Bound states of a network with eight attractive vertices and two leads

The wires are AB, AC, AL, BI, CD, CE, DF, DK, EG, FH, GM, HJ, HK, JM of length 1; HI, KL of length 2. Half-infinite leads start at F and J. A continuous ψ has the energy ∫ψ′² + Σαψ(vertex)², with α = −3 at E, H, L and M; α = −2 at B, F, G and K; α = 0 at J; α = 2 at A, C, D and I. Count the levels λ = −κ² below the continuum, and bound them.

Bounds on λ and κ are rounded outwards (lower ones down, upper ones up), and for the supersolution κ coth κℓ is rounded down and κ/sinh κℓ up. Percentages and factors come from the printed bounds, and are rounded up.

For given vertex values, named after the vertices, the least energy is approached with ψ linear on the wires and nearly constant on the leads:

5A² + 5C² + 5D² − E² + H²/2 + 7I²/2 + 2J² + K²/2 − 3L²/2 − M² − 2AB − 2AC − 2AL − 2BI − 2CD − 2CE − 2DF − 2DK − 2EG − 2FH − 2GM − HI − 2HJ − 2HK − 2JM − KL
= −(E + C + G)² + (G + C − M)² + (7/2)(I − 2B/7 − H/7)² − (2/7)(B + 7A/2 + H/2)² + 2(J − H/2 − M/2)² − (3/2)(L + 2A/3 + K/3)² − (5/2)(M − 2C/5 + H/5)² + (55/6)(A − 6C/55 + 3H/55 + 2K/55)² + (291/55)(C − 55D/291 − 8H/291 + 2K/291)² + (952/1455)(K − 85D/56 − 185H/119)² + (185/56)(D − 56F/185 − 88H/185)² − (56/185)(F + 39H/8)² + (671/136)H².

With five negative squares, there are exactly five negative levels.

Cutting every wire at its midpoint lowers all levels, and forcing ψ = 0 at a vertex's neighbours raises the lowest. Either way, each attractive vertex is left at the centre of a star, whose κ solves one equation.

vertex | cut star | pinned star
B, G | κ[2 tanh(κ/2)] = 2, κ ≤ 1.544 | unbound: Σ1/ℓ = 2 ≥ 2
E, M | κ[2 tanh(κ/2)] = 3, κ ≤ 1.981 | κ[2 coth(κ)] = 3, κ ≥ 1.28
F | κ[1 + 2 tanh(κ/2)] = 2, κ ≤ 1.028 | unbound: Σ1/ℓ = 2 ≥ 2
H | κ[3 tanh(κ/2) + tanh(κ)] = 3, κ ≤ 1.217 | unbound: Σ1/ℓ = 7/2 ≥ 3
K | κ[2 tanh(κ/2) + tanh(κ)] = 2, κ ≤ 1.107 | unbound: Σ1/ℓ = 5/2 ≥ 2
L | κ[tanh(κ/2) + tanh(κ)] = 3, κ ≤ 1.803 | κ[coth(κ) + coth(2κ)] = 3, κ ≥ 1.4

So −3.93 ≤ λ₁ ≤ −1.96.

For given vertex values, the least energy plus κ²∫ψ² is a quadratic form. Its matrix Q has the diagonal α + κ×(leads) + Σκ coth κℓ and the off-diagonals −κ/sinh κℓ. At κ = 1.68, (κ coth κℓ, κ/sinh κℓ) is (1.800, 0.649) for ℓ = 1; (1.684, 0.117) for ℓ = 2. Rounded down and applied to (2, 2, 11, 2, 115, 1, 95, 3, 1, 15, 2, 4, 119), Q gives

A: 7.400×2 − 0.649×(2 + 11 + 4) = 3.767
B: 1.600×2 − 0.649×(2 + 1) = 1.253
C: 7.400×11 − 0.649×(2 + 2 + 115) = 4.169
D: 7.400×2 − 0.649×(11 + 1 + 2) = 5.714
E: 0.600×115 − 0.649×(11 + 95) = 0.206
F: 3.280×1 − 0.649×(2 + 3) = 0.035
G: 1.600×95 − 0.649×(115 + 119) = 0.134
H: 4.084×3 − 0.649×(1 + 15 + 2) − 0.117×1 = 0.453
I: 5.484×1 − 0.649×2 − 0.117×3 = 3.835
J: 5.280×15 − 0.649×(3 + 119) = 0.022
K: 3.284×2 − 0.649×(2 + 3) − 0.117×4 = 2.855
L: 0.484×4 − 0.649×2 − 0.117×2 = 0.404
M: 0.600×119 − 0.649×(95 + 15) = 0.01

Such a positive vector with no negative row (a supersolution) makes Q positive semidefinite, so λ₁ ≥ −2.8224. In general Q has one negative pivot for each level below −κ². Take the pivots from A to M.

At κ = 1.678 they are 7.40, 1.54, 7.34, 7.34, 0.541, 3.22, 0.819, 3.95, 5.20, 5.17, 3.11, 0.417, 0.0016, and at 1.677 the negative one is M's −0.0038, so −2.8157 ≤ λ₁ ≤ −2.8123.
At κ = 1.458 they are 6.87, 1.18, 6.80, 6.80, 0.173, 2.63, −1.72, 3.15, 4.65, 4.54, 2.46, 0.00045, 0.0052, and at 1.457 the negative ones are G's −1.8 and L's −0.0014, so −2.1258 ≤ λ₂ ≤ −2.1228.
At κ = 1.363 they are 6.66, 1.02, 6.57, 6.58, 0.022, 2.38, −24.1, 2.80, 4.37, 4.27, 2.17, −0.179, 0.0012, and at 1.362 the negative ones are G's −26, L's −0.18 and M's −0.0022, so −1.8578 ≤ λ₃ ≤ −1.8550.
At κ = 0.862 they are 5.71, 0.335, 5.51, 5.57, −0.674, 1.19, 1.64, 0.969, 1.68, 2.47, −0.225, −0.311, 0.167, and at 0.861 the negative ones are E's −0.67, K's −0.24, L's −0.35 and M's −0.068, so −0.7431 ≤ λ₄ ≤ −0.7413.
At κ = 0.732 they are 5.52, 0.193, 5.25, 5.36, −0.820, 0.921, 1.37, 0.421, −0.797, 1.93, −1.42, −0.043, 0.016, and at 0.731 the negative ones are E's −0.82, I's −0.83, K's −1.6, L's −0.13 and M's −1.0, so −0.5359 ≤ λ₅ ≤ −0.5343.

Against those upper bounds, κ² of the deepest cut stars overstates the binding energies by at most 40%, 85%, 76%, a factor of 3.3 and a factor of 4.5, and the supersolution, with κ set just above the numerical ground state's, overstates the first by at most 0.36%.